Seven impenetrable particles of unequal masses

Point particles of masses 1, 3, 6, 1, 3, 3 and 4 keep that order in a hard box of length 1. H = −Σ(1/mᵢ)∂ᵢ², and ψ vanishes at every contact, so this is a billiard in a 7-simplex. Bound its ground energy E, in units of π².

Bounds are rounded outwards (lower ones down, upper ones up). Percentages come from the printed bounds.

Equal masses m are free fermions with E = 140/m, and adding mass lowers E, so 70/3 ≤ E ≤ 140.

Let s₀, …, s₇ be the gaps. Their product φ is positive, and its local energy Hφ/φ, whose minimum is a lower bound (Barta), is 2/(s₀s₁) + 2/(3s₁s₂) + 1/(3s₂s₃) + 2/(s₃s₄) + 2/(3s₄s₅) + 2/(3s₅s₆) + 1/(2s₆s₇). Apply AM–GM with the weights (8, 4, 2, 7, 3, 4, 5)/33. The resulting monomial is least at s = (8, 12, 6, 9, 10, 7, 9, 5)/66, so π²E ≥ 8×33³/(5⁵·6⁶·7¹⁴·8¹⁶·9²¹·10¹⁰·12²²·20⁵)^(1/33), or E ≥ 39.23.

Dropping the kinetic energy of every (k + 1)-th particle turns it into a wall that may stand anywhere. A block between walls costs e/length², and by Hölder the blocks together cost at least (Σ∛e)³. Unequal blocks are triangles and tetrahedra, certified by finite elements. Their e and all cube roots are rounded down.

k | frozen particles | blocks' masses and e | cost
1 | 1, 3, 5, 7 | (3) 1/3; (1) 1; (3) 1/3 | (0.693 + 1 + 0.693)³ ≥ 13.58
1 | 2, 4, 6 | (1) 1; (6) 1/6; (3) 1/3; (4) 1/4 | (1 + 0.550 + 0.693 + 0.629)³ ≥ 23.68
2 | 1, 4, 7 | (3, 6) 1.214; (3, 3) 5/3 | (1.066 + 1.185)³ ≥ 11.40
2 | 2, 5 | (1) 1; (6, 1) 2.475; (3, 4) 1.450 | (1 + 1.352 + 1.131)³ ≥ 42.25
2 | 3, 6 | (1, 3) 3.111; (1, 3) 3.111; (4) 1/4 | (1.459 + 1.459 + 0.629)³ ≥ 44.62
3 | 1, 5 | (3, 6, 1) 6.416; (3, 4) 1.450 | (1.858 + 1.131)³ ≥ 26.70
3 | 2, 6 | (1) 1; (6, 1, 3) 5.925; (4) 1/4 | (1 + 1.809 + 0.629)³ ≥ 40.63
3 | 3, 7 | (1, 3) 3.111; (1, 3, 3) 7.330 | (1.459 + 1.942)³ ≥ 39.33
3 | 4 | (1, 3, 6) 6.090; (3, 3, 4) 4.237 | (1.826 + 1.618)³ ≥ 40.84

Each particle moves in k of its k + 1 rows, so E ≥ 13.58 + 23.68 ≥ 37.26, E ≥ (11.40 + 42.25 + 44.62)/2 ≥ 49.13 and E ≥ (26.70 + 40.63 + 39.33 + 40.84)/3 ≥ 49.16. From above, try Πsᵃ, with a power a for each gap.

gap | adjacent Σ1/m | a | Σ(1/m)/(2a − 1) | mean s
s₀ | 1 | 3/2 | 1/2 | 4/30.5 = 0.131
s₁ | 1 + 1/3 = 4/3 | 7/4 | 8/15 | 4.5/30.5 = 0.148
s₂ | 1/3 + 1/6 = 1/2 | 5/4 | 1/3 | 3.5/30.5 = 0.115
s₃ | 1/6 + 1 = 7/6 | 3/2 | 7/12 | 4/30.5 = 0.131
s₄ | 1 + 1/3 = 4/3 | 7/4 | 8/15 | 4.5/30.5 = 0.148
s₅ | 1/3 + 1/3 = 2/3 | 5/4 | 4/9 | 3.5/30.5 = 0.115
s₆ | 1/3 + 1/4 = 7/12 | 5/4 | 7/18 | 3.5/30.5 = 0.115
s₇ | 1/4 | 1 | 1/4 | 3/30.5 = 0.098

With Σ(2a + 1) = 30.5 and the fourth column's sum, Dirichlet's integral gives π²E ≤ 29.5×28.5×(107/30)/4. A polynomial factor improves on it:

degree | terms | E ≤ | excess over 49.16 | time
0 | 1 | 75.96 | 55% | 6 ms
1 | 8 | 75.13 | 53% | 6 ms
2 | 36 | 68.59 | 40% | 9 ms
3 | 120 | 67.09 | 36% | 20 ms

So 49.16 ≤ E ≤ 67.09, where the lower bound is that of k = 3. The last trial state has the mean gaps (0.132, 0.148, 0.109, 0.142, 0.150, 0.119, 0.113, 0.087).